Moment bounds for a linear bridge between formally t₂g⁴ and t₂g⁵ ions

The cluster has eight orbitals and 13 electrons, with model parameters in eV:
- ions A and B: orbitals xz, yz and xy at ε = −27.5, with xz and yz raised by 0.5; U = 8, J = 1
- ligand L: orbitals x and y at ε = −6; U = 4, J = 1.2
Each atom has Σ εᵢnᵢ + U Σ nᵢ↑nᵢ↓, plus Kanamori's (U − 5J/2)nᵢnⱼ − 2J Sᵢ·Sⱼ + J(c†ᵢ↑c†ᵢ↓cⱼ↓cⱼ↑ + h.c.) for each pair of its orbitals. The hopping −t Σσ (c†ᵢσ cⱼσ + h.c.) has t = 0.4 for A(xz)–L(x), A(yz)–L(y), B(xz)–L(x) and B(yz)–L(y).

E(S) is this finite model's lowest energy with total spin S, measured from −164 eV, the rounded minimum without hopping. Do high-degree operators on single atoms or bilinears between atoms give the better lower bound?

Bounds are rounded outwards (lower ones down, upper ones up, after a tiny safety margin that can shift even round values). Gaps and percentages come from the printed numbers.

Writing n(s) for n electrons with spin s, the interacting atoms have these lowest energies at and near their fillings:
- A and B: 4(0) at −72; 4(1) at −74; 5(1/2) at −76; 6(0) at −73
- L: 1(1/2) at −6; 2(0) at −9.2; 2(1) at −11.6; 3(1/2) at −12; 4(0) at −12

Without hopping, a lowest state has 5(1/2) on A, 3(1/2) on L and 5(1/2) on B, at −76 − 12 − 76. With it, numerical eigenvectors give E(1/2) ≤ −0.3576 and E(3/2) ≤ −0.3404. For certified lower bounds we minimize ⟨H⟩ over symmetric moments that make ⟨X†Y⟩ positive semidefinite for X and Y in one list for the whole cluster, in a state annihilated by Σnᵢ − 13, by the total Sᶻ − S and S⁺, and by operators that lead to an impossible sector. The list always has 1, c, c† and the bilinears within each atom.

One route adds the bilinears between atoms, which gives the D, Q and G conditions. The other makes each interacting atom's density matrix positive, and adds the spin-½ parts of its cubic operators c†cc and quintic ones c†c†ccc, with adjoints, in which just one orbital, a hopping one, appears an odd number of times. For example, with A's orbitals numbered in order, the commutator of c₁↑ with that atom's energy is −27c₁↑ + 8n₁↓c₁↑ + 5n₂↑c₁↑ + 6n₂↓c₁↑ − S⁻₂c₁↓ + c†₁↓c₂↓c₂↑ + 5n₃↑c₁↑ + 6n₃↓c₁↑ − S⁻₃c₁↓ + c†₁↓c₃↓c₃↑. Spin dressing adds Sᶻc↑ + S⁻c↓, with an ion's spin and another atom's hopping electron.

constraints | moments for each S | seconds | E(1/2) ≥ | E(3/2) ≥ | gap/|E(1/2)|
atomic density matrices | 135, 135 | 0.2 | −1.601 | −1.132 | 348%
those + cubic | 283, 283 | 1.1 | −0.771 | −0.4309 | 116%
those + cubic + quintic | 1373, 1373 | 57 | −0.669 | −0.4309 | 87%
DQG | 208, 208 | 0.5 | −0.4203 | −0.3627 | 18%
DQG + atomic density matrices | 249, 249 | 1.8 | −0.4203 | −0.3627 | 18%
both routes | 1451, 1451 | 69 | −0.4186 | −0.3605 | 17%
both + spin dressing | 1659, 1659 | 94 | −0.4084 | −0.3604 | 14%

For the doublet, which hopping takes down to −0.358 eV, the atomic route leaves 5.0 times the gap that DQG does. The trial states put the quartet 17.2 meV above the doublet, but the best bracket on E(3/2) is 20 meV wide, so the table doesn't prove that order. These are some uncertified optimal moments for S = 1/2, each rounded on its own, where a hop is Σσ (c†c + h.c.).

mean of | first row | with cubic | DQG | last row | trial state, symmetrized
electrons in A(xz) | 1.500 | 1.469 | 1.474 | 1.484 | 1.490
electrons in A(xy) | 2.000 | 2.000 | 2.000 | 2.000 | 2.000
electrons in L(x) | 1.500 | 1.562 | 1.553 | 1.532 | 1.521
spin squared on A | 0.750 | 0.827 | 0.816 | 0.791 | 0.773
hop A(xz)–L(x) | 1.000 | 0.687 | 0.456 | 0.465 | 0.413
spin product of A and B | −0.250 | −0.276 | −0.457 | −0.468 | −0.460

Scaling every hopping changes the comparison as follows.

S | factor | E(S) ≤ | with cubic | gap | DQG | gap
1/2 | 0.25 | −0.0242 | −0.0686 | 183% | −0.0309 | 28%
1/2 | 0.5 | −0.0953 | −0.262 | 175% | −0.1187 | 25%
1/2 | 2 | −1.2138 | −1.961 | 62% | −1.317 | 8.5%
1/2 | 4 | −3.6141 | −4.658 | 29% | −3.717 | 2.8%
3/2 | 0.25 | −0.0236 | −0.0314 | 33% | −0.0271 | 15%
3/2 | 0.5 | −0.0922 | −0.1210 | 31% | −0.1032 | 12%
3/2 | 2 | −1.1070 | −1.318 | 19% | −1.1417 | 3.1%
3/2 | 4 | −3.0526 | −3.404 | 12% | −3.1067 | 1.8%